Casimir bounds for Ni₅Cu₂ as a pentagonal bipyramid

Sites 1…5 are Ni²⁺ (s = 1); sites 6, 7 are Cu²⁺ (s = 1/2). H = Σ J Sᵢ·Sⱼ over 15 bonds (model values, cm⁻¹):
J = 20 on 1–2, 1–5, 1–6, 1–7, 2–3, 2–6, 2–7, 3–4, 3–6, 3–7, 4–5, 4–6, 4–7, 5–6, 5–7
Bound E₀, the lowest of its 972 energies, by splitting H into solvable pieces.

Bounds are rounded outwards (lower ones down, upper ones up). Gaps, the slack and its shares come from the printed numbers.

If H is a sum of pieces, E₀ is at least the sum of their lowest eigenvalues. S(A) sums the spins on the sites A, so S(A)² = Σ s(s+1) + 2Σ Sᵢ·Sⱼ. Two such spins of sizes a and b, coupled to c (written a ⊗ b → c), have S(A)·S(B) = [c(c+1) − a(a+1) − b(b+1)]/2. Images are under the 20 symmetries generated by (2 5)(3 4), (6 7) and (1 2 3 4 5).

Minimizing each bond, E₀ ≥ −5×20×1×(1 + 1) − 10×20×(1/2)×(1 + 1) = −400. That would need S₁·S(2,5,6,7) = −2×2 − 2×1 = −6, below its minimum −4.

A star is a site with some of its neighbours. A linear program shares the couplings among stars:
  10 S₆·S(1…5) ≥ −10×(1/2)×(5 + 1) = −30; likewise S₇·S(1…5)
  10 S₁·S(2,5,6,7) ≥ −10×1×(3 + 1) = −40; likewise S₂·S(1,3,6,7), S₃·S(2,4,6,7), S₄·S(3,5,6,7) and S₅·S(1,4,6,7)
Pairs in several pieces get their full J: 2×10 = 20 on 1–2, 1–6 (and pairs equivalent by symmetry). So E₀ ≥ −2×30 − 5×40 = −260. No weights do better: ⟨Sᵢ·Sⱼ⟩ = −1.4 on 1–2, 1–5, 2–3, 3–4, 4–5; −0.6 on 1–6, 1–7, 2–6, 2–7, 3–6, 3–7, 4–6, 4–7, 5–6, 5–7 obeys all such inequalities at this energy. But it makes S(1,2,6)² = 4.75 + 2×(−1.4 − 2×0.6) = −0.45, below its minimum 0.75.

Adding triangles:
  5 S(1,2,6)² ≥ 5×(1/2)×(3/2) = 3.75 [10 images]
Pairs in several pieces get their full J: 2×10 = 20 on 1–2, 1–6 (and pairs equivalent by symmetry). Subtract the squares' s(s+1) terms, 100×2 + 50×0.75 = 237.5. So E₀ ≥ 10×3.75 − 237.5 = −200. Bicliques such as S(6,7)·S(1…5) gain nothing.

S(A)², S(B)² and S(A)·S(B) commute, so mixed pieces are solvable too, bonded or not:
  20 S₆·S(1…5) + (10/3) S(1…5)² is least at 1/2 ⊗ 1 → 1/2: 20×(−1) + (10/3)×2 = −40/3 [2 images]
  −(20/3) S₁·S(3,4) + (10/3) S(3,4)² is least at 1 ⊗ 1 → 2: −(20/3)×1 + (10/3)×2 = 0 [5 images]
Pairs in several pieces get their full J: 3×20/3 = 20 on 1–2; 2×20/3 − 2×20/3 = 0 on 1–3 (and pairs equivalent by symmetry). Subtract the squares' s(s+1) terms, (200/3)×2 = 400/3. So E₀ ≥ −2×40/3 − 400/3 = −160.

Any state's mean energy bounds E₀ from above. A collinear state with 2, 3, 5 down frustrates 1–6, 1–7, 2–3, 4–6, 4–7 and gives −4×20 − 6×10 + 4×10 + 20 = −80. In a coupled state Sᵢ acts as gᵢS(A) (projection theorem), with g = 1 at first. Joining A to B adds the energy K times the product S(A)·S(B), where K = Σ J gᵢgⱼ over the bonds between them:
  Align S(2,7) to 3/2: g = 1/3 for s = 1/2 and 2/3 for s = 1, inner bonds 20×0.5 = 10.
  Align S(4,6) to 3/2: g = 1/3 for s = 1/2 and 2/3 for s = 1, inner bonds 20×0.5 = 10.
  S(4,6) with S₅, 3/2 ⊗ 1 → 1/2: product (0.75 − 3.75 − 2)/2 = −2.5, K = 20×(2/3) + 20×(1/3) = 20, energy −50; g scales by (3.75 − 2.5)/0.75 = 5/3 and −2/3.
  S₃ with S(4,5,6), 1 ⊗ 1/2 → 1/2: product (0.75 − 2 − 0.75)/2 = −1, K = 20×(10/9) + 20×(5/9) = 100/3, energy −100/3; g scales by (2 − 1)/0.75 = 4/3 and −1/3.
  S₁ with S(3,4,5,6), 1 ⊗ 1/2 → 3/2: product (3.75 − 2 − 0.75)/2 = 0.5, K = 20×(2/9) + 20×(−5/27) = 20/27, energy 10/27; g scales by (2 + 0.5)/3.75 = 2/3 and 1/3.
  S(1,3,4,5,6) with S(2,7), 3/2 ⊗ 3/2 → 0: product (0 − 3.75 − 3.75)/2 = −3.75, K = 20×(2/3)×(2/3) + 20×(1/3)×(2/3) + 20×(4/9)×(2/3) + 20×(1/3)×(4/9) + 20×(−10/81)×(1/3) + 20×(2/27)×(1/3) + 20×(−5/81)×(2/3) = 5120/243, energy −6400/81.
So E₀ ≤ 2×10 − 50 − 100/3 + 10/27 − 6400/81 = −11500/81, with S = 0.

method | certified E₀ | relative gap to −151.33
15 bonds | ≥ −400.00 | 164%
+ 107 stars | ≥ −260.00 | 72%
+ 10 triangles | ≥ −200.00 | 32%
+ 41 bicliques | ≥ −200.00 | 32%
7 pieces as above | ≥ −160.00 | 5.7%
SDP, ⟨O†O⟩ ≥ 0 for O linear in the spins (4 moments, <0.1 s) | ≥ −203.27 | 34%
SDP, O quadratic (24 moments, <0.1 s) | ≥ −156.69 | 3.5%
collinear | ≤ −80.00 | 47%
coupled | ≤ −141.97 | 6.2%
diagonalization (blocks ≤ 55, <0.1 s) | −151.34 to −151.33 | 0

Uncertified ⟨Sᵢ·Sⱼ⟩, averaged over images, in one of the degenerate ground states (coupled state in brackets): −1.113 (−1.089) on 1–2, −0.200 (−0.165) on 1–6. The last split's slack, −151.33 + 160 = 8.67, divides among its pieces by how far their means in that state (from unrounded correlations) exceed their minima:
piece | mean | minimum | share with images
−(20/3) S₁·S(3,4) + (10/3) S(3,4)² | 1.73 | 0 | 100%
20 S₆·S(1…5) + (10/3) S(1…5)² | −40/3 | −40/3 | 0%

Diagonalization finds S = 0 for the ground state. It puts other total spins, led by 1, above −138.42, so at least 12.91 cm⁻¹ higher.